A four-state model of the number of promoted electrons in pyrrolide, bounded by hand

Pyrrolide, C₄H₄N⁻, is the planar ring N–CH–CH–CH–CH, numbered 1 to 5 in that order. The ring atoms lie on a circle in the yz plane, with z pointing from its centre to N1 and numbers increasing from +z towards +y, and outside bonds are radial. Its bonds, and their symmetric copies, are N1–C2 = 1.35, C2–C3 = 1.41, C3–C4 = 1.42 and C–H = 1.09 Å. Take the Coulomb Hamiltonian Ĥ of 6 π electrons (30 more are frozen) in 5 orbitals: π₁² π₂² π₃² of Hartree–Fock (RHF) in cc-pVDZ, and the 2 virtual π combinations closest to the STO-3G space. A is the number of promoted electrons, the total occupation of the orbitals that RHF leaves empty.

Keep only the RHF determinant Φ and the normalized parts π₂ π₃ → π₄ π₅ of ĤΦ, π₃² → π₄² of ĤΦ and π₂² → π₅² of ĤΦ. In that order, rounding defines a finite model. With rows separated by semicolons, the energy above Φ's, in 0.01 Eh, is
H = [0, 8, 7, 7; 8, 88, 2, 2; 7, 2, 82, 0; 7, 2, 0, 85],
and A = 0.1B, with
B = [0, 0, 0, 0; 0, 20, 0, 0; 0, 0, 20, 0; 0, 0, 0, 20].
Enclose ⟨B⟩ in the lowest eigenvector ψ of H, whose eigenvalue is E₀. Bounds are rounded outwards.

The bounds on s² and 2sΔ, and the second proof's energy U, are rounded up before they are used. Widths and the percentage come from the printed numbers.

Without its first row and column, H has Gershgorin discs that start at 88 − 2 − 2 = 84, 82 − 2 = 80 and 85 − 2 = 83. By interlacing, its second eigenvalue is at least β = 80. The discs of B give 0 ≤ B ≤ 20. A trial vector with mean energy U and variance σ² is within an angle of ψ whose sine s obeys s² ≤ σ²/(σ² + (β − U)²). If B has mean b and variance Δ² in it, splitting ψ along and across it gives b − 2sΔ − s²(b − 0) ≤ ⟨B⟩ ≤ b + 2sΔ + s²(20 − b).

Φ itself has U = b = 0, σ² = 8² + 7² + 7² = 162 and Δ² = 0. So s² ≤ 162/(162 + 80²) ≈ 0.0247, 2sΔ ≤ 0, and ⟨B⟩ lies in [0.00, 0.50].

First-order perturbation theory gives (1, −8/88, −7/82, −7/85), and 20 times that rounds to v = (20, −2, −2, −2). Then v·v = 412, Hv = (−44, −24, −28, −34) and Bv = (0, −40, −40, −40), so U = −708/412 ≈ −1.71845, σ² = 4452/412 − U² ≈ 7.8528, b = 240/412 ≈ 0.583 and Δ² = 4800/412 − b² ≈ 11.31. So s² ≤ 7.8528/(7.8528 + 81.718²) ≈ 0.00118, 2sΔ ≤ 0.232, and ⟨B⟩ lies in [0.34, 0.84].

Correcting each entry but the first by its residual over H_ii − U gives (20, −2 + 27.4/89.7, −2 + 31.4/83.7, −2 + 37.4/86.7), and 5 times that rounds to v = (100, −8, −8, −8). Then v·v = 10192, Hv = (−176, 64, 28, 4) and Bv = (0, −160, −160, −160), so U = −18368/10192 ≈ −1.802198, σ² = 35872/10192 − U² ≈ 0.27171, b = 3840/10192 ≈ 0.377 and Δ² = 76800/10192 − b² ≈ 7.393. So s² ≤ 0.27171/(0.27171 + 81.802²) ≈ 4.07×10⁻⁵, 2sΔ ≤ 0.0347, and ⟨B⟩ lies in [0.342, 0.413].

A second proof needs no gap. If H + λB − L is positive, its mean in ψ gives λ⟨B⟩ ≥ L − E₀ ≥ L − U, with U = −1.8021 from the last v. Each L is just under the lowest eigenvalue of H + λB, found numerically, at the best of 12 round λ of each sign. For λ = 0.2 and L = −1.7296 that matrix is [1.7296, 8, 7, 7; 8, 93.7296, 2, 2; 7, 2, 87.7296, 0; 7, 2, 0, 90.7296]. Eliminating from the last row up, exactly but shown rounded, leaves [1.18953, 7.8457, 7; 7.8457, 93.68551, 2; 7, 2, 87.7296], then [0.631, 7.68611; 7.68611, 93.63992], and finally 0.631 − 7.68611²/93.63992 ≈ 0.0001. All pivots are positive, so ⟨B⟩ ≥ (−1.7296 + 1.8021)/0.2 = 0.3625.

For λ = −0.2 and L = −1.8878 that matrix is [1.8878, 8, 7, 7; 8, 85.8878, 2, 2; 7, 2, 79.8878, 0; 7, 2, 0, 82.8878]. Eliminating from the last row up, exactly but shown rounded, leaves [1.29664, 7.8311, 7; 7.8311, 85.83954, 2; 7, 2, 79.8878], then [0.68328, 7.65585; 7.65585, 85.78947], and finally 0.68328 − 7.65585²/85.78947 ≈ 7×10⁻⁵. All pivots are positive, so ⟨B⟩ ≤ (−1.8878 + 1.8021)/(−0.2) = 0.4285.

The two intervals are about equally wide. Together they put ⟨B⟩ in [0.3625, 0.413], and this model's ⟨A⟩ in [0.03625, 0.0413]. Diagonalization (uncertified) gives E₀ = −1.8052, a second eigenvalue of 81.6 against β = 80, and ⟨B⟩ = 0.395, of whose size the width is 13%. With all ¹A₁ states of these orbitals, ⟨A⟩ would be 0.10; the bounds cover neither the truncation nor the rounding.